A waveguide of width 3 with one bulge

x | 0 | 6 | 8 | 11 | 12 | 14 | 16 | 17 | 18 | 24
ceiling | 3 | 4 | 6 | 4 | 4 | 2 | 1 | −2 | −2 | −3
floor | 0 | −1 | 0 | −1 | 0 | −1 | −2 | −4 | −5 | −6

Two hard walls run straight between these heights, and level beyond them. Bound the eigenvalues λₙ of −∇² below the continuum.

Bounds are rounded outwards (lower ones down, upper ones up), and all levels with the potential V are rounded down. Gaps and percentages come from the printed numbers.

The continuum's edge is π²/9 = 1.096623. A cross-section of width w costs at least V = π²/w², so the lowest level of −f″ + Vf is a lower bound. Trial states f(x) times the local transverse ground state instead see W = V + (π²(a² + ab + b²)/3 + (a − b)²/4)/w², where a and b are the floor's and ceiling's slopes. So every level of −f″ + Wf is an upper bound (Born–Huang).

x | w | a, b | Ww²
0 to 6 | 3 to 5 | −1/6, 1/6 | 109π²/108 + 1/36 = 9.989
6 to 8 | 5 to 6 | 1/2, 1 | 19π²/12 + 1/16 = 15.69
8 to 11 | 6 to 5 | −1/3, −2/3 | 34π²/27 + 1/36 = 12.46
11 to 12 | 5 to 4 | 1, 0 | 4π²/3 + 1/4 = 13.41
12 to 14 | 4 to 3 | −1/2, −1 | 19π²/12 + 1/16 = 15.69
14 to 16 | 3 | −1/2, −1/2 | 5π²/4 = 12.34
16 to 17 | 3 to 2 | −2, −3 | 22π²/3 + 1/4 = 72.63
17 to 18 | 2 to 3 | −1, 0 | 4π²/3 + 1/4 = 13.41
18 to 24 | 3 | −1/6, −1/6 | 37π²/36 = 10.14

At the energy edge − κ², the solution that decays on the left starts with f′/f = κ. By Sturm, a level lies lower exactly if f has a node or ends with f′/f < −κ. In unit steps, integrate with each step's least V at κ = 0.84, and with its largest W at κ = 0.72. The integration carries unrounded values.

to x | w there | least V | f′/f | largest W | f′/f
1 | 10/3 | 0.888 | 0.736 | 1.110 | 0.727
2 | 11/3 | 0.734 | 0.628 | 0.899 | 0.614
3 | 4 | 0.617 | 0.529 | 0.743 | 0.487
4 | 13/3 | 0.526 | 0.437 | 0.624 | 0.360
5 | 14/3 | 0.453 | 0.349 | 0.532 | 0.229
6 | 5 | 0.395 | 0.261 | 0.459 | 0.084
7 | 11/2 | 0.326 | 0.154 | 0.628 | 0.123
8 | 6 | 0.274 | 0.028 | 0.519 | 0.055
9 | 17/3 | 0.274 | −0.091 | 0.388 | −0.140
10 | 16/3 | 0.307 | −0.196 | 0.438 | −0.337
11 | 5 | 0.347 | −0.300 | 0.498 | −0.641
12 | 4 | 0.395 | −0.422 | 0.838 | −0.981
13 | 7/2 | 0.617 | −0.350 | 1.281 | −2.053
14 | 3 | 0.806 | 0.023 | 1.743 | node
15 | 3 | 1.097 | 0.588 | 1.371 | –
16 | 3 | 1.097 | 0.787 | 1.371 | –
17 | 2 | 1.097 | 0.830 | 18.157 | –
18 | 3 | 1.097 | 0.838 | 3.352 | –
19 | 3 | 1.097 | 0.840 | 1.127 | –
20 | 3 | 1.097 | 0.840 | 1.127 | –
21 | 3 | 1.097 | 0.840 | 1.127 | –
22 | 3 | 1.097 | 0.840 | 1.127 | –
23 | 3 | 1.097 | 0.840 | 1.127 | –
24 | 3 | 1.097 | 0.840 | 1.127 | –

The first ends above −0.84 with no node, so no level is below 0.3910. The second has a node, so λ₁ ≤ 0.5783. These and finer steps give these levels, where with V only the first is a bound:

step | levels with V | with W
1 | 0.3954, 0.6277, 0.8521, 1.0668 | 0.5772, 0.7945, 1.0842
1/4 | 0.4149, 0.6600, 0.8941 | 0.5432, 0.7536, 1.0377
1/32 | 0.4212, 0.6702, 0.9074 | 0.5343, 0.7427, 1.0237

Cutting off a lead 1.5 widths down with a Robin wall of coefficient κ leaves a tail that costs at least its threshold minus κ². So λₙ is at least the smaller of that and the cut region's n-th level, which finite elements bound by Lehmann–Goerisch. The same functions, with tails that decay at the rate κ, give upper bounds. Binding is the edge minus the upper bound.

n | κ | lower | upper | binding/edge | gap/binding
1 | 0.7865 | 0.477852 | 0.477854 | 56.4% | 0.00032%
2 | 0.6248 | 0.706060 | 0.706062 | 35.6% | 0.00051%
3 | 0.3619 | 0.965589 | 0.965593 | 11.9% | 0.0031%

Neumann cuts at x = 0 and 24 leave level 4 at or above 1.170, so exactly three levels lie below the edge. Of the binding energies of the first three, in steps of 1/32, V gives 109%, 109% and 144%, and W gives 91%, 91% and 56%.